29 free fermions in a floor plan of eleven rectangles

· A B · ·
C D E F G
H I J · ·
K · · · ·

The lettered columns are 2, 1, 1, 1 and 3 wide, and the rows, from the top, 1, 3, 2 and 2 high. Spinless fermions fill the lowest 29 levels λₙ of the continuum −∇² in their union, which has hard walls. Bound each level and the total energy. What would spin change?

Bounds are rounded outwards (lower ones down, upper ones up). Gaps and percentages come from the printed bounds.

With area 38, the Li–Yau bound on the sum is 2π×29²/38 ≥ 139.0. Cutting the region into rectangles, and freeing each side that isn't entirely wall, lowers every level. A rectangle's levels are π² times the sum of (half-waves/length)² along x and y:

piece | size | hard on | levels/π²
AB | 2×1 | left, right, top | (1/2)² + (1/2)² = 1/2; too high: 1 + (1/2)² = 5/4
CDEHIJ | 4×5 | left | (1/8)² + 0 = 1/64; (1/8)² + (1/5)² = 89/1600; (3/8)² + 0 = 9/64; (1/8)² + (2/5)² = 281/1600; (3/8)² + (1/5)² = 289/1600; (3/8)² + (2/5)² = 481/1600; (1/8)² + (3/5)² = 601/1600; (5/8)² + 0 = 25/64; (5/8)² + (1/5)² = 689/1600; (3/8)² + (3/5)² = 801/1600; (5/8)² + (2/5)² = 881/1600; (1/8)² + (4/5)² = 1049/1600; (5/8)² + (3/5)² = 1201/1600; (7/8)² + 0 = 49/64; (3/8)² + (4/5)² = 1249/1600; (7/8)² + (1/5)² = 1289/1600; (7/8)² + (2/5)² = 1481/1600; (1/8)² + 1 = 65/64; too high: (5/8)² + (4/5)² = 1649/1600
FG | 4×3 | right, bottom, top | (1/8)² + (1/3)² = 73/576; (3/8)² + (1/3)² = 145/576; (1/8)² + (2/3)² = 265/576; (5/8)² + (1/3)² = 289/576; (3/8)² + (2/3)² = 337/576; (5/8)² + (2/3)² = 481/576; (7/8)² + (1/3)² = 505/576; (1/8)² + 1 = 65/64; too high: (3/8)² + 1 = 73/64
K | 2×2 | left, right, bottom | (1/2)² + (1/4)² = 5/16; (1/2)² + (3/4)² = 13/16; too high: 1 + (1/4)² = 17/16

Hard partitions raise every level:

piece | size | levels/π²
AB | 2×1 | (1/2)² + 1 = 5/4; too high: 1 + 1 = 2
CDEHIJ | 4×5 | (1/4)² + (1/5)² = 41/400; (1/4)² + (2/5)² = 89/400; (1/2)² + (1/5)² = 29/100; (1/2)² + (2/5)² = 41/100; (1/4)² + (3/5)² = 169/400; (3/4)² + (1/5)² = 241/400; (1/2)² + (3/5)² = 61/100; (1/4)² + (4/5)² = 281/400; (3/4)² + (2/5)² = 289/400; (1/2)² + (4/5)² = 89/100; (3/4)² + (3/5)² = 369/400; 1 + (1/5)² = 26/25; (1/4)² + 1 = 17/16; 1 + (2/5)² = 29/25; (3/4)² + (4/5)² = 481/400; (1/2)² + 1 = 5/4; too high: 1 + (3/5)² = 34/25
FG | 4×3 | (1/4)² + (1/3)² = 25/144; (1/2)² + (1/3)² = 13/36; (1/4)² + (2/3)² = 73/144; (3/4)² + (1/3)² = 97/144; (1/2)² + (2/3)² = 25/36; (3/4)² + (2/3)² = 145/144; (1/4)² + 1 = 17/16; 1 + (1/3)² = 10/9; (1/2)² + 1 = 5/4; too high: 1 + (2/3)² = 13/9
K | 2×2 | (1/2)² + (1/2)² = 1/2; (1/2)² + 1 = 5/4; 1 + (1/2)² = 5/4; too high: 1 + 1 = 2

Crouzeix–Raviart levels μₙ on triangles of diameter at most h give 1/λₙ ≤ 1/μₙ + (0.1893h)² (Liu). This proves λ₃₄ ≥ 13.8, which lets the Lehmann–Goerisch method turn 33 piecewise polynomial Ritz functions into lower bounds. Level by level, there are four lower bounds and two upper ones:

n | ≥ cut | ≥ enclosing 8×8 box | ≥ Liu | ≥ Lehmann | ≤ Ritz | ≤ partitioned
1 | 0.15 | 0.30 | 0.79 | 0.79439 | 0.79440 | 1.02
2 | 0.54 | 0.77 | 1.39 | 1.40297 | 1.40298 | 1.72
3 | 1.25 | 0.77 | 1.82 | 1.83549 | 1.83550 | 2.20
4 | 1.38 | 1.23 | 2.32 | 2.33260 | 2.33261 | 2.87
5 | 1.73 | 1.54 | 2.77 | 2.79743 | 2.79744 | 3.57
6 | 1.78 | 1.54 | 3.16 | 3.18420 | 3.18421 | 4.05
7 | 2.48 | 2.00 | 3.67 | 3.70546 | 3.70547 | 4.17
8 | 2.96 | 2.00 | 3.95 | 3.98328 | 3.98329 | 4.94
9 | 3.08 | 2.62 | 4.66 | 4.69529 | 4.69530 | 5.01
10 | 3.70 | 2.62 | 4.78 | 4.82038 | 4.82039 | 5.95
11 | 3.85 | 2.77 | 4.98 | 5.02954 | 5.02955 | 6.03
12 | 4.25 | 3.08 | 5.65 | 5.71201 | 5.71204 | 6.65
13 | 4.54 | 3.08 | 6.21 | 6.26854 | 6.26856 | 6.86
14 | 4.93 | 3.85 | 6.27 | 6.32933 | 6.32935 | 6.94
15 | 4.94 | 3.85 | 6.61 | 6.68939 | 6.68942 | 7.14
16 | 4.95 | 4.00 | 6.79 | 6.86594 | 6.86596 | 8.79
17 | 5.43 | 4.00 | 7.60 | 7.69308 | 7.69312 | 9.11
18 | 5.77 | 4.47 | 8.30 | 8.40827 | 8.40835 | 9.94
19 | 6.47 | 4.47 | 8.41 | 8.52669 | 8.52673 | 10.27
20 | 7.40 | 4.93 | 8.86 | 8.99335 | 8.99343 | 10.49
21 | 7.55 | 5.24 | 9.29 | 9.43324 | 9.43337 | 10.49
22 | 7.70 | 5.24 | 9.73 | 9.89819 | 9.89832 | 10.97
23 | 7.95 | 5.70 | 10.20 | 10.37928 | 10.37942 | 11.45
24 | 8.01 | 5.70 | 10.33 | 10.49711 | 10.49734 | 11.87
25 | 8.24 | 6.16 | 10.48 | 10.65769 | 10.65810 | 12.34
26 | 8.65 | 6.16 | 10.77 | 10.96538 | 10.96571 | 12.34
27 | 9.13 | 6.32 | 11.01 | 11.19560 | 11.19590 | 12.34
28 | 10.02 | 6.32 | 11.68 | 11.89121 | 11.89266 | 12.34
29 | 10.02 | 6.93 | 11.98 | 12.19083 | 12.19160 | 12.34

Below, bracketing sums the cut and partitioned columns, and the finer Liu row and the last row sum theirs. The other rows are separate runs. Rows with a polynomial degree use Lehmann–Goerisch and Ritz, on meshes that are plain or graded towards the re-entrant corners. Liu's totals are compared with the last upper bound.

method | size | total ≥ | total ≤ | gap/upper | time
bracketing | 4 and 4 pieces | 148 | 225 | 34% | –
Liu, h = 0.71 | 840 edges | 164.0 | – | 17% | 0.1 s
Liu, h = 0.18 | 13872 edges | 194.4 | – | 1.4% | 3.3 s
degree 2 | 257 functions | no bound, as Ritz value 33 is 14.93 | 205.5 | – | 20 ms
degree 3 | 604 functions | 192.5 | 198.0 | 2.8% | 70 ms
degree 3, graded | 1048 functions | 194.1 | 197.7 | 1.8% | 0.1 s
degree 5, graded | 4256 functions | 197.1761 | 197.1806 | 0.0023% | 0.5 s

With spin ½, the 29 particles can share orbitals.

up, down | lower | upper | share of the polarized energy
28, 1 | 185.77 | 185.79 | 94%
27, 2 | 175.29 | 175.30 | 89%
26, 3 | 165.93 | 165.94 | 84%
25, 4 | 157.29 | 157.31 | 80%
24, 5 | 149.43 | 149.44 | 76%
23, 6 | 142.12 | 142.13 | 72%
22, 7 | 135.45 | 135.46 | 69%
21, 8 | 129.53 | 129.54 | 66%
20, 9 | 124.79 | 124.80 | 63%
19, 10 | 120.62 | 120.63 | 61%
18, 11 | 117.12 | 117.13 | 59%
17, 12 | 114.43 | 114.44 | 58%
16, 13 | 113.00 | 113.01 | 57%
15, 14 | 112.47 | 112.48 | 57%